Ising network of seven spins with a mode that stretches one bond and shortens another

With Pauli matrices X, Y, Z, and no cut-off on the quanta, whose energy is the unit,
H = h + a†a + gV(a + a†), g = 1,
h = 0.25(X₁ + X₂ + X₃ + X₄ + X₅ + X₆ + X₇) − 0.25(Z₁Z₂ + Z₂Z₃ + Z₃Z₄ + Z₃Z₆ + Z₃Z₇ + Z₄Z₅ + Z₄Z₆ + Z₅Z₆),
V = Z₃Z₄ − Z₄Z₆.
Enclose the lowest energy E.

Bounds are rounded outwards (lower ones down, upper ones up). Gaps come from the printed numbers.

h has the lowest level −2.487. With |A|² = A†A, dropping |a + gV|² leaves h − V² ≥ −5.511, where
V² = 2 − 2Z₃Z₆.
The bound ignores the commutators
C = [h, V] = −0.5i(Y₃Z₄ + Z₃Y₄ − Y₄Z₆ − Z₄Y₆),
D = [V, C] = −X₃ − X₆ − 2X₄ + 2Z₃X₄Z₆,
C†C = 1 + 0.5(X₃X₄ − Y₃Y₆ − Z₃Z₆ + X₄X₆).

Eigenstates have ⟨[H, Va]⟩ = ⟨(C − V)a − gV²⟩ = 0. Adding cg times this and its adjoint turns the square into |a + g(1 − c)V − gcC|², and leaves h − g²[(1 + c²)V² − c(1 − c)D + c²C†C]. Its lowest level, a lower bound on E for any c, is at least −5.449 at c = 0.02, −5.424 at 0.03, −5.393 at 0.05, −5.444 at 0.1 and −5.609 at 0.15 (near the best of eleven values tried, 60 ms in all). For c = 0.05 the operator is
h − 1.0025V² + 0.0475D − 0.0025C†C = −2.0075 + 0.25(X₁ + X₂ + X₅ + X₇) + 0.2025(X₃ + X₆) + 0.155X₄ − 0.25(Z₁Z₂ + Z₂Z₃ + Z₃Z₄ + Z₃Z₇ + Z₄Z₅ + Z₄Z₆ + Z₅Z₆) − 0.00125(X₃X₄ − Y₃Y₆ + X₄X₆) + 1.75625Z₃Z₆ + 0.095Z₃X₄Z₆.

The adiabatic bound works with the coordinate q = (a + a†)/2 instead. The zero-point energy of an oscillator of frequency κ gives a†a ≥ (1 − κ²)q² − (1 − κ)/2, and what is left can be minimized at each q. The lowest level of h + 2qV is concave in q, so it lies above its chords, and its slope is at most 4 in size. At q = −2.4, −2, …, 2.4 it is at least −10.654, −9.058, −7.463, −5.873, −4.296, −2.832, −2.487, −3.057, −4.596, −6.179, −7.77, −9.366, −10.962. With κ = 0.05 the worst piece is −1.386 − 3.99q + 0.9975q² − 0.475, at q ≈ 2.000, so E ≥ −5.851. A finer and wider grid gives −5.851 at κ = 0.05, and a coherent state at q = 2 gives E ≤ −5.365.

Ritz gives −3.020 with 1 quantum, −3.837 with 2, −4.747 with 4, −5.305 with 8 and −5.366444 with 16. From below, E ≥ x if every 128×128 pivot Fₙ = h + n − x − (n + 1)g²VFₙ₊₁⁻¹V is positive, where a completed square shows Fₙ ≥ n/2 for large n. With that and Ritz at 34 quanta, E is in [−5.3664551, −5.3664550] (0.5 s). Relative to the shift from h's level (≈ 2.88) the gaps are 5.0% (square), 0.92% (commutator) and 17% (adiabatic).

uncertified means | h | V² | D | C†C
lowest level at c = 0 | −1.55 | 3.96 | 3.50 | 1.49
at c = 0.05 | −1.48 | 3.97 | 1.60 | 1.49
Ritz state, with ⟨a†a⟩ ≈ 4.0 | −1.39 | 3.99 | 0.27 | 1.51

As g varies, with the lower bounds on the left:
g | square | commutator (c) | adiabatic (κ) | E | coherent state
0.25 | −2.510 | −2.501 (0.25) | −2.562 (0.85) | [−2.496, −2.495] | −2.486
0.5 | −2.726 | −2.636 (0.2) | −2.867 (0.25) | [−2.571, −2.570] | −2.486
0.75 | −3.798 | −3.676 (0.1) | −4.103 (0.1) | [−3.636, −3.635] | −3.630
1 | −5.511 | −5.393 (0.05) | −5.851 (0.05) | [−5.367, −5.366] | −5.365
1.5 | −10.488 | −10.365 (0.03) | −10.852 (0.05) | [−10.355, −10.354] | −10.354
2 | −17.480 | −17.369 (0.02) | −17.851 (0) | [−17.351, −17.350] | −17.350